Band bottom of a hexagonal array of quantum dots with space group P3̄m1

A particle in the infinite continuum has H = −∇²/(4π²) + V. The cell is spanned by two unit vectors 120° apart and a perpendicular one of length 0.8. With centres in fractional coordinates, V = −8 in balls of radius 0.16 centred at (1/3, 2/3, 0.4) and (2/3, 1/3, 0.6); and V = 0 elsewhere. Bound its least energy E₀.

Bounds are rounded outwards (lower ones down, upper ones up), and each term in a sum's upper bound is rounded up. Percentage widths come from the printed numbers.

The balls fill f = 2×(4π/3)×0.16³/(0.8×√3/2) ≈ 0.04953 of the cell. So ⟨V⟩ ≈ −0.3962, its variance is σ² ≈ 3.013, and −8 ≤ E₀ ≤ −0.39. Wave vectors are listed in the reciprocal basis, so exp(2πi G·r) is periodic for integers G = (h, j, l), and |G|² = (4/3)[h² + hj + j² + 1.171875l²]. The ground state is periodic, and every wave but the constant has kinetic energy t = |G|² ≥ 4/3. Temple's bound fails, since 4/3 − 8 doesn't exceed ⟨V⟩. Capping all those t at 4/3 lowers H to 4/3 + V minus 4/3 times the projector on the constant. So E is a lower bound if 4/3 + V − E is positive, with harmonic mean at least 4/3. At E = −6.75 that mean is 1/(0.04953/(4/3 − 1.25) + 0.95047/(4/3 + 6.75)) ≈ 1.405.

The Fourier coefficients are V(G) = V f F S, where F = 3(sin x − x cos x)/x³ at x = 2π|G| × radius, and S is the mean of exp(−2πi G·r) over the centres. Let w sum |V(G)|² over a set of equivalent G, so that by Parseval the w total σ². Off the constant, H ≥ t − 8, so by the Schur complement any E below −20/3 with Σ w/(t − 8 − E) ≤ ⟨V⟩ − E is a lower bound. Try E = −6.71, with F and w calculated from unrounded values:

G | count | t | x | F | S | w | w/(t − 1.29) ≤
(1, 0, 0) | 6 | 4/3 | 1.16 | 0.872 | −0.5 | 0.1789 | 4.129
(0, 0, 1) | 2 | 1.5625 | 1.26 | 0.851 | −0.809 | 0.1487 | 0.546
(1, 0, 1) | 6 | 139/48 | 1.71 | 0.736 | −0.105 | 0.00558 | 0.004
(0, 1, 1) | 6 | 139/48 | 1.71 | 0.736 | 0.914 | 0.4262 | 0.266
(1, 1, 0) | 6 | 4 | 2.01 | 0.650 | 1 | 0.3979 | 0.147
(2, 0, 0) | 6 | 16/3 | 2.32 | 0.555 | −0.5 | 0.0725 | 0.018
(1, 1, 1) | 12 | 5.5625 | 2.37 | 0.540 | −0.809 | 0.3591 | 0.085
(0, 0, 2) | 2 | 6.25 | 2.51 | 0.495 | 0.309 | 0.00736 | 0.002

The remaining 1.417, or 47% of σ², has t ≥ 331/48 and adds at most 0.253. The total, 5.450, is under ⟨V⟩ − E ≥ 6.313, so E₀ ≥ −6.71, which beats −6.75.

In real space, cut out a ball of radius 0.299 around each dot, with a free (Neumann) wall, which can only lower the energy. These don't overlap, and H ≥ 0 between them. At E = −3.27 the radial solution sin(qr)/r has q ≈ 13.665, no node, and u′/u ≈ −15.92 at r = 0.16. The outer solution, with decay rate 11.36 and no slope at the wall, has the lower value −15.97 there. Joined, they make a positive u with Hu ≥ Eu, so E₀ ≥ −3.27, which is better than −6.71.

Now keep all waves below t = Λ, and write [g] for a function's matrix in them. Schur's bound subtracts ([V²] − [V]²)/(Λ − 8 − E) from [V]. Capping the kinetic energy at Λ replaces [V] by [1/(Λ + V − E)]⁻¹ − Λ + E, since a positive g is at least [1/g]⁻¹. Either way, E is a lower bound if t plus that matrix has no eigenvalue below E.

waves | Λ | Ritz (upper) | Schur | capped | width/(⟨V⟩ − E₀) | time
1 | 4/3 | −0.39 | −7.12 | −6.75 | 238% | 5 ms
21 | 4 | −1.14 | −6.69 | −4.88 | 140% | 8 ms
47 | 6.90 | −1.98 | −5.33 | −3.87 | 71% | 12 ms
149 | 14.1 | −2.90 | −3.56 | −3.31 | 15% | 44 ms
393 | 26.9 | −3.04 | −3.19 | −3.17 | 4.9% | 0.3 s
977 | 148/3 | −3.067 | −3.120 | −3.115 | 1.8% | 2.7 s

So −3.115 ≤ E₀ ≤ −3.067. The table's percentages take ⟨V⟩ − E₀ as 2.6708. From 149 waves on, the width falls about as Λ^−1.7. The Ritz state has kinetic energy 3.0, and 76% of its weight in the balls, which fill 5.0%.

Second-order perturbation theory has Σw/t ≈ 0.134 + 0.095 + 0.002 + 0.147 + 0.099 + 0.014 + 0.065 + 0.001, plus at most 0.206. Its energy, in [−1.16, −0.95], is provably too high.

At other strengths:

V scaled by | ⟨V⟩ | capped, one wave | E₀ from 393 waves
−1 | 0.40 | 0.05 | [0.145, 0.152]
0.25 | −0.10 | −0.83 | [−0.166, −0.162]
1 | −0.40 | −6.75 | [−3.17, −3.04]
4 | −1.58 | −30.74 | [−25.47, −24.78]